The order of the levels of a sum of two powers

In the continuum in three dimensions, H = −∇² + V(r) (ħ = 1, mass ½), with V(r) = r² + 4r^(3/2). A level's label starts with its number of radial nodes plus one. In what order do the lowest levels come, and how short a proof does each step have?

Bounds are rounded outwards (lower ones down, upper ones up), and each staircase's heights away from the curve that it bounds, sometimes with an extra margin. Gaps between levels come from the printed numbers.

At a fixed energy ε, the reduced radial function obeys w″ = Qw, with Q = ℓ(ℓ + 1)/r² + (V − ε). By Sturm's theorem its zeros count the sector's levels below ε, and raising Q can only remove zeros. So a staircase above Q can prove that one level is below ε, and a staircase below Q that the next is above. The table lists consecutive levels from a validated integration, with the running number of states, not counting spin. It then gives the uncertified kinetic energy, the gap to the next level, between the middles of their intervals and relative to the lower one's kinetic energy, a separating ε, and the fewest steps found for the two staircases, with at most 60 each and round radii.

level | E between | states | ⟨T⟩ | gap | ε | steps
1s | 6.787 and 6.788 | 1 | 3.02 | 133% | 9 | 4 + 3
1p | 10.801 and 10.802 | 4 | 4.81 | 75% | 13 | 7 + 7
2s | 14.417 and 14.418 | 5 | 6.45 | 3.6% | – | none found
1d | 14.649 and 14.650 | 10 | 6.55 | 53% | 16 | 10 + 6
2p | 18.130 and 18.131 | 13 | 8.13 | 3.1% | – | none found
1f | 18.386 and 18.387 | 20 | 8.23 | 39% | 20 | 9 + 8
3s | 21.616 and 21.617 | 21 | 9.71 | 1.7% | – | none found
2d | 21.778 and 21.779 | 26 | 9.78 | 2.7% | – | none found
1g | 22.043 and 22.044 | 35 | 9.88 | – | – | –

Three of these pairs of staircases are written out below. On a step of height ±k², let a be k times its length. Then y = w′/w becomes k(y + k tanh a)/(k + y tanh a) for +k², and k(y − k tan a)/(k + y tan a) for −k². w starts at zero, and the last step adds a zero if it's entered with y < −k. A wall is an infinitely high step, which starts w at zero or ends the count. Each row gives the radius where a step ends, its height (proved in interval arithmetic), a, the new y and the zeros so far. The proof itself uses unrounded a and y.

For 1p < 13, Q = 2/r² − 13 + 4r^(3/2) + r², and a staircase above Q must give at least one zero:
r | height | a | y | zeros
0.31 | wall | – | ∞ | 0
0.58 | 8.6 | 0.7918 | 4.447 | 0
1.2 | −4.91 | 1.374 | −0.6020 | 0
1.45 | −2.96 | 0.4301 | −1.657 | 0
1.8 | 0.52 | 0.2524 | −3.424 | 0
2.55 | 10.1 | 2.384 | 5.054 | 1
∞ | wall | – | – | 1

For 2s > 13, Q = −13 + 4r^(3/2) + r², and a staircase below Q must give at most one zero:
r | height | a | y | zeros
0.41 | −13.1 | 1.484 | 0.3151 | 0
1.05 | −11.8 | 2.198 | 5.780 | 1
1.3 | −7.6 | 0.6892 | 1.286 | 1
1.55 | −5.4 | 0.5809 | −0.1755 | 1
1.75 | −2.9 | 0.3406 | −0.8086 | 1
2.05 | −0.7 | 0.2510 | −1.360 | 1
∞ | 2.9 | – | k ≈ 1.703 | 1

For 1d < 16, Q = 6/r² − 16 + 4r^(3/2) + r², and a staircase above Q must give at least one zero:
r | height | a | y | zeros
0.37 | wall | – | ∞ | 0
0.58 | 28.87 | 1.128 | 6.630 | 0
0.75 | 3.94 | 0.3374 | 3.487 | 0
0.93 | −2.17 | 0.2652 | 1.879 | 0
1.35 | −4.61 | 0.9018 | −0.3969 | 0
1.55 | −3.38 | 0.3677 | −1.205 | 0
1.75 | −1.71 | 0.2615 | −2.065 | 0
2.05 | 1.38 | 0.3524 | −4.117 | 0
2.85 | 12.11 | 2.784 | 3.812 | 1
∞ | wall | – | – | 1

For 2p > 16, Q = 2/r² − 16 + 4r^(3/2) + r², and a staircase below Q must give at most one zero:
r | height | a | y | zeros
0.36 | 0.42 | 0.2333 | 2.828 | 0
1.45 | −9.39 | 3.340 | 1.865 | 1
1.7 | −5.97 | 0.6108 | 0.1007 | 1
1.95 | −3.56 | 0.4717 | −0.8389 | 1
2.25 | −0.78 | 0.2650 | −1.453 | 1
∞ | 2.95 | – | k ≈ 1.718 | 1

For 1f < 20, Q = 12/r² − 20 + 4r^(3/2) + r², and a staircase above Q must give at least one zero:
r | height | a | y | zeros
0.53 | wall | – | ∞ | 0
0.78 | 24.55 | 1.239 | 5.863 | 0
0.97 | 3.09 | 0.3340 | 3.099 | 0
1.15 | −2.48 | 0.2835 | 1.678 | 0
1.6 | −4.65 | 0.9704 | −0.6883 | 0
1.85 | −3 | 0.4330 | −1.824 | 0
2.15 | −0.17 | 0.1237 | −4.168 | 0
2.95 | 10.35 | 2.574 | 3.521 | 1
∞ | wall | – | – | 1

For 3s > 20, Q = −20 + 4r^(3/2) + r², and a staircase below Q must give at most two zeros:
r | height | a | y | zeros
0.87 | −20.1 | 3.900 | 4.728 | 1
1.1 | −16 | 0.9200 | −0.2059 | 1
1.7 | −14.2 | 2.261 | 4.088 | 2
1.95 | −8.3 | 0.7202 | 0.6947 | 2
2.15 | −5.4 | 0.4648 | −0.4091 | 2
2.35 | −2.8 | 0.3347 | −1.083 | 2
2.6 | −0.1 | 0.07906 | −1.521 | 2
∞ | 3.5 | – | k ≈ 1.871 | 2